Bounding H² instead of H: seven Pauli strings on three qubits

Each site has a spin ½ with Pauli matrices X, Y, Z, and a string is a product of these. Enclose the lowest eigenvalue E₀ of
  (a) H = −2X₁ + 3Z₁ − X₃ + Z₁Y₂ − 2Z₁Z₃ + 2Y₁Y₂X₃ − 3X₁X₂Y₃
  (b) H = X₁ + Z₁ + X₃ − Z₁Y₂ − Z₁Z₃ + Y₁Y₂X₃ − X₁X₂Y₃
  (c) H = X₁ + 3Z₁ + X₃ + 3Z₁Y₂ + Z₁Z₃ − Y₁Y₂X₃ + 2X₁X₂Y₃

Bounds are rounded outwards (lower ones down, upper ones up). Percentages come from the rounded numbers as printed.

(a) A sum Σ aP of mutually anticommuting strings squares to Σ a², so it is at least −√(Σ a²). Splitting the terms into such groups,
  −2X₁ − 2Z₁Z₃ ≥ −√(4 + 4) = −2√2
  3Z₁ + 2Y₁Y₂X₃ − 3X₁X₂Y₃ ≥ −√(9 + 4 + 9) = −√22
  Z₁Y₂ − X₃ ≥ −2 (term by term)
and E₀ ≥ −2 − 2√2 − √22 ≥ −9.5189.

In H², only commuting pairs leave cross terms:
  2(−2X₁)(−X₃) = 4X₁X₃
  2(−2X₁)(−3X₁X₂Y₃) = 12X₂Y₃
  2(3Z₁)(−X₃) = −6Z₁X₃
  2(3Z₁)(Z₁Y₂) = 6Y₂
  2(3Z₁)(−2Z₁Z₃) = −12Z₃
  2(−X₃)(Z₁Y₂) = −2Z₁Y₂X₃
  2(−X₃)(2Y₁Y₂X₃) = −4Y₁Y₂
  2(Z₁Y₂)(−2Z₁Z₃) = −4Y₂Z₃
  2(Z₁Y₂)(−3X₁X₂Y₃) = −6Y₁Z₂Y₃
  2(−2Z₁Z₃)(2Y₁Y₂X₃) = −8X₁Y₂Y₃
  2(−2Z₁Z₃)(−3X₁X₂Y₃) = 12Y₁X₂X₃
So H² = 32 + 4X₁X₃ − 4Y₁Y₂ − 2Z₁Y₂X₃ + 12X₂Y₃ − 6Z₁X₃ + 6Y₂ − 12Z₃ − 4Y₂Z₃ − 6Y₁Z₂Y₃ − 8X₁Y₂Y₃ + 12Y₁X₂X₃.

Grouping again,
  6Y₂ − 6Y₁Z₂Y₃ ≤ √(36 + 36) = 6√2
  −4Y₁Y₂ − 6Z₁X₃ ≤ √(16 + 36) = 2√13
  4X₁X₃ + 12Y₁X₂X₃ − 12Z₃ + 12X₂Y₃ − 8X₁Y₂Y₃ ≤ √(16 + 144 + 144 + 144 + 64) = 16√2
  −2Z₁Y₂X₃ − 4Y₂Z₃ ≤ √(4 + 16) = 2√5
Thus H² ≤ 32 + 22√2 + 2√5 + 2√13 and E₀ ≥ −8.6485.

For an upper bound, take the state (unnormalized, with Z = 1 on ↑):
  (1 − 3i)|↑↑↑⟩ − i|↑↑↓⟩ + (−2 + i)|↑↓↑⟩ + |↑↓↓⟩ − 2i|↓↑↑⟩ + (1 − 6i)|↓↑↓⟩ + 6|↓↓↓⟩ on sites 1, 2 and 3, with ⟨X₁⟩ = 18/47, ⟨Z₁⟩ = −30/47, ⟨X₃⟩ = 13/47, ⟨Z₁Y₂⟩ = −40/47, ⟨Z₁Z₃⟩ = 41/47, ⟨X₁X₂Y₃⟩ = 31/47, ⟨Y₁Y₂X₃⟩ = −14/47
This gives ⟨H⟩ = −2·(18/47) + 3·(−30/47) − 13/47 − 40/47 − 2·(41/47) + 2·(−14/47) − 3·(31/47) = −382/47 ≤ −8.1276.

Hence −8.6485 ≤ E₀ ≤ −8.1276, a gap of 6.4% of the trial energy's depth below the spectrum's mean (at 0). Numerically (uncertified) E₀ ≈ −8.1969, so the lower bound has 87% of the slack.

(b) Grouping the terms,
  X₁ − Z₁Y₂ ≥ −√(1 + 1) = −√2
  Z₁ + Y₁Y₂X₃ − X₁X₂Y₃ ≥ −√(1 + 1 + 1) = −√3
  X₃ − Z₁Z₃ ≥ −√(1 + 1) = −√2
and E₀ ≥ −2√2 − √3 ≥ −4.5605.

The cross terms are
  2(X₁)(X₃) = 2X₁X₃
  2(X₁)(−X₁X₂Y₃) = −2X₂Y₃
  2(Z₁)(X₃) = 2Z₁X₃
  2(Z₁)(−Z₁Y₂) = −2Y₂
  2(Z₁)(−Z₁Z₃) = −2Z₃
  2(X₃)(−Z₁Y₂) = −2Z₁Y₂X₃
  2(X₃)(Y₁Y₂X₃) = 2Y₁Y₂
  2(−Z₁Y₂)(−Z₁Z₃) = 2Y₂Z₃
  2(−Z₁Y₂)(−X₁X₂Y₃) = 2Y₁Z₂Y₃
  2(−Z₁Z₃)(Y₁Y₂X₃) = −2X₁Y₂Y₃
  2(−Z₁Z₃)(−X₁X₂Y₃) = 2Y₁X₂X₃
So H² = 7 + 2X₁X₃ + 2Y₁Y₂ − 2Z₁Y₂X₃ − 2X₂Y₃ + 2Z₁X₃ − 2Y₂ − 2Z₃ + 2Y₂Z₃ + 2Y₁Z₂Y₃ − 2X₁Y₂Y₃ + 2Y₁X₂X₃.

Grouping again,
  2Y₁Y₂ + 2X₁X₃ + 2Z₁X₃ + 2Y₁X₂X₃ − 2X₂Y₃ ≤ √(4 + 4 + 4 + 4 + 4) = 2√5
  −2Z₁Y₂X₃ − 2Z₃ + 2Y₁Z₂Y₃ ≤ √(4 + 4 + 4) = 2√3
  2Y₂Z₃ − 2X₁Y₂Y₃ ≤ √(4 + 4) = 2√2
  −2Y₂ ≤ 2
Thus H² ≤ 9 + 2√2 + 2√3 + 2√5 and E₀ ≥ −4.4458.

For an upper bound, take the state:
  (1 − 2i)|↑↑↑⟩ + (−1 − i)|↑↑↓⟩ + (3 − i)|↑↓↑⟩ − |↑↓↓⟩ − 2i|↓↑↑⟩ + (−1 + 6i)|↓↑↓⟩ − 3|↓↓↑⟩ + 6|↓↓↓⟩ on sites 1, 2 and 3, with ⟨X₁⟩ = −4/13, ⟨Z₁⟩ = −17/26, ⟨X₃⟩ = −8/13, ⟨Z₁Y₂⟩ = 23/26, ⟨Z₁Z₃⟩ = 9/13, ⟨X₁X₂Y₃⟩ = 15/26, ⟨Y₁Y₂X₃⟩ = −9/26
This gives ⟨H⟩ = −4/13 − 17/26 − 8/13 − 23/26 − 9/13 − 9/26 − 15/26 = −53/13 ≤ −4.0769.

Hence −4.4458 ≤ E₀ ≤ −4.0769, a gap of 9.0% of the trial energy's depth below the spectrum's mean (at 0). Numerically E₀ ≈ −4.1269, so the lower bound has 86% of the slack.

(c) Grouping the terms,
  X₁ + 3Z₁Y₂ ≥ −√(1 + 9) = −√10
  3Z₁ − Y₁Y₂X₃ + 2X₁X₂Y₃ ≥ −√(9 + 1 + 4) = −√14
  X₃ + Z₁Z₃ ≥ −√(1 + 1) = −√2
and E₀ ≥ −√2 − √10 − √14 ≥ −8.3182.

The cross terms are
  2(X₁)(X₃) = 2X₁X₃
  2(X₁)(2X₁X₂Y₃) = 4X₂Y₃
  2(3Z₁)(X₃) = 6Z₁X₃
  2(3Z₁)(3Z₁Y₂) = 18Y₂
  2(3Z₁)(Z₁Z₃) = 6Z₃
  2(X₃)(3Z₁Y₂) = 6Z₁Y₂X₃
  2(X₃)(−Y₁Y₂X₃) = −2Y₁Y₂
  2(3Z₁Y₂)(Z₁Z₃) = 6Y₂Z₃
  2(3Z₁Y₂)(2X₁X₂Y₃) = 12Y₁Z₂Y₃
  2(Z₁Z₃)(−Y₁Y₂X₃) = −2X₁Y₂Y₃
  2(Z₁Z₃)(2X₁X₂Y₃) = 4Y₁X₂X₃
So H² = 26 + 2X₁X₃ − 2Y₁Y₂ + 6Z₁Y₂X₃ + 4X₂Y₃ + 6Z₁X₃ + 18Y₂ + 6Z₃ + 6Y₂Z₃ + 12Y₁Z₂Y₃ − 2X₁Y₂Y₃ + 4Y₁X₂X₃.

Grouping again,
  18Y₂ + 4X₂Y₃ + 12Y₁Z₂Y₃ ≤ √(324 + 16 + 144) = 22
  −2Y₁Y₂ − 2X₁Y₂Y₃ ≤ √(4 + 4) = 2√2
  2X₁X₃ + 6Z₁X₃ + 4Y₁X₂X₃ + 6Z₃ ≤ √(4 + 36 + 16 + 36) = 2√23
  6Z₁Y₂X₃ + 6Y₂Z₃ ≤ √(36 + 36) = 6√2
Thus H² ≤ 48 + 8√2 + 2√23 and E₀ ≥ −8.301.

For an upper bound, take the state:
  (1 + 2i)|↑↑↓⟩ + |↑↓↑⟩ + 2|↑↓↓⟩ + 7i|↓↑↑⟩ − 3i|↓↑↓⟩ − 7|↓↓↑⟩ + 2|↓↓↓⟩ on sites 1, 2 and 3, with ⟨X₁⟩ = −18/121, ⟨Z₁⟩ = −101/121, ⟨X₃⟩ = −6/11, ⟨Z₁Y₂⟩ = −118/121, ⟨Z₁Z₃⟩ = −93/121, ⟨X₁X₂Y₃⟩ = −62/121, ⟨Y₁Y₂X₃⟩ = 14/121
This gives ⟨H⟩ = −18/121 + 3·(−101/121) − 6/11 + 3·(−118/121) − 93/121 − 14/121 + 2·(−62/121) = −972/121 ≤ −8.0330.

Hence −8.301 ≤ E₀ ≤ −8.0330, a gap of 3.3% of the trial energy's depth below the spectrum's mean (at 0). Numerically E₀ ≈ −8.0966, so the lower bound has 76% of the slack.